Ground state of 18 particles with the logarithmic repulsion −ln r on an open cylinder

18 identical classical particles lie on the cylinder ρ = 1, 0 ≤ z ≤ 8 (ρ is the distance from the z axis). Each of the 153 pairs adds v = −ln r, with r the straight-line distance. Enclose the lowest energy E₀ over all configurations.

Bounds are rounded outwards (lower ones down, upper ones up). Gaps come from the printed bounds.

The tangent in r² at r = 6 gives v ≥ −1.2918 − 0.013889r² (rounded outwards). All points lie in a ball of squared radius 17, so Σ_pairs r² ≤ 5508, and E₀ ≥ −274.2. A regular 18-gon at ρ = 1 has the distances 0.347, 0.684, 1, 1.286, 1.532, 1.732, 1.879, 1.97, 2. Unrounded, they give v = 1.058, 0.3797, 0, −0.2512, −0.4266, −0.5493, −0.6309, −0.6778, −0.6931, so E₀ ≤ −26.

The best of 600 numerical descents (point group C1), with its particles grouped by place on the meridian, and with distances and energies from the unrounded positions:
particles | ρ | z | azimuths φ (°) | nearest r | Σv within
7 | 1 | 0 | 0 52 103 154 206 257 308 | 0.86 to 0.87 | −6.81
2 | 1 | 2.972 | 174 354 | 2 | −0.69
2 | 1 | 5.028 | 84 264 | 2 | −0.69
7 | 1 | 8 | 23 74 126 177 228 280 332 | 0.86 to 0.87 | −6.81
Pairs between rows add −16.62 (1 with 2), −23.13 (1 with 3), −102.64 (1 with 4), −3.66 (2 with 3), −23.13 (2 with 4), −16.62 (3 with 4). The total, verified and rounded up, gives E₀ ≤ −200.80.

Let K(x, x′) = Σ_m K_m(s, s′) cos m(φ − φ′), s being the place on the meridian. If each K_m is a positive semidefinite form in a few functions of s, then Σ_ij K, with i = j included, is a sum of squares. Subtracting it and sharing the one-body terms among the pairs gives E₀ ≥ 153 min [v − 2K(x, x′) + W(x) + W(x′)] with W = −K(x, x)/17. With functions adapted to the trial configuration above, a semidefinite program picks K at sampled positions, and the minimum is then bounded rigorously on small cells that cover all positions. Its dual, the relaxed optimum, is a pair distribution that no configuration need have. The table gives its (uncertified) particle count and mean z in zones cut midway between the rows above. Gaps are relative to 18a|v′(a)| = 18.0, with a = 0.866 the median nearest distance.
functions for m = 0, 1, … | relaxed optimum | lower bound | gap | seconds
5 3 | 6.91 at 0.01, 2.11 at 2.71, 2.08 at 5.32, 6.9 at 7.99 | −209.55 | 49% | 6.4
7 5 2 | 7.27 at 0.05, 1.74 at 3.11, 1.72 at 4.9, 7.27 at 7.95 | −205.34 | 25% | 7.0
10 8 6 3 | 6.69 at 0.02, 2.32 at 2.78, 2.32 at 5.24, 6.67 at 7.99 | −201.90 | 6.1% | 6.8
13 12 10 9 5 | 6.65 at ≈0, 2.36 at 2.81, 2.35 at 5.2, 6.64 at 8 | −201.13 | 1.8% | 11
13 12 12 12 12 9 3 | 6.63 at ≈0, 2.38 at 2.8, 2.36 at 5.21, 6.63 at 8 | −201.04 | 1.3% | 16

A harmonic costs nothing on a thin ring where its own sum vanishes. On the trial's first row of 7, the unrounded angles give Σ_ij cos m(φ − φ′) = 0, 0.0004, 2×10⁻⁷, 2×10⁻⁷, 0.003, 0 for m = 1 to 6. Of the best kernel's gap of 0.24 (with shares from unrounded values), 92% is the trial's Σ_ij K, led by m = 0 (87%) and m = 4 (5%). Passing from sampled positions to whole cells loses 2%, and the rest is pairs above the minimum.

The number n of particles with 1.5 < z < 6.5 is 4 in the trial and 4.74 in the best kernel's relaxed optimum. Once n is fixed, pairs with two, one or no particles there can have separate minima. For n = 4 a new kernel gives 6 × (−1.36739) + 56 × (−1.31785) + 91 × (−1.30741) ≥ −200.98. One more kernel is made for n = 0 to 3 together and one for n = 5 to 18 together (65 s in all), and each n takes the best bound from any kernel, the earlier ones included:
n | E, at least
0 to 1 | −199.98
2 | −200.35
3 | −200.69
4 | −200.98
5 | −201.03
6 | −200.87
7 to 18 | −200.71
Bounds above −200.80 rule out all but n = 4 to 6 for a ground state. In all, −201.03 ≤ E₀ ≤ −200.80, a gap of 1.3% against the tangent's 408%.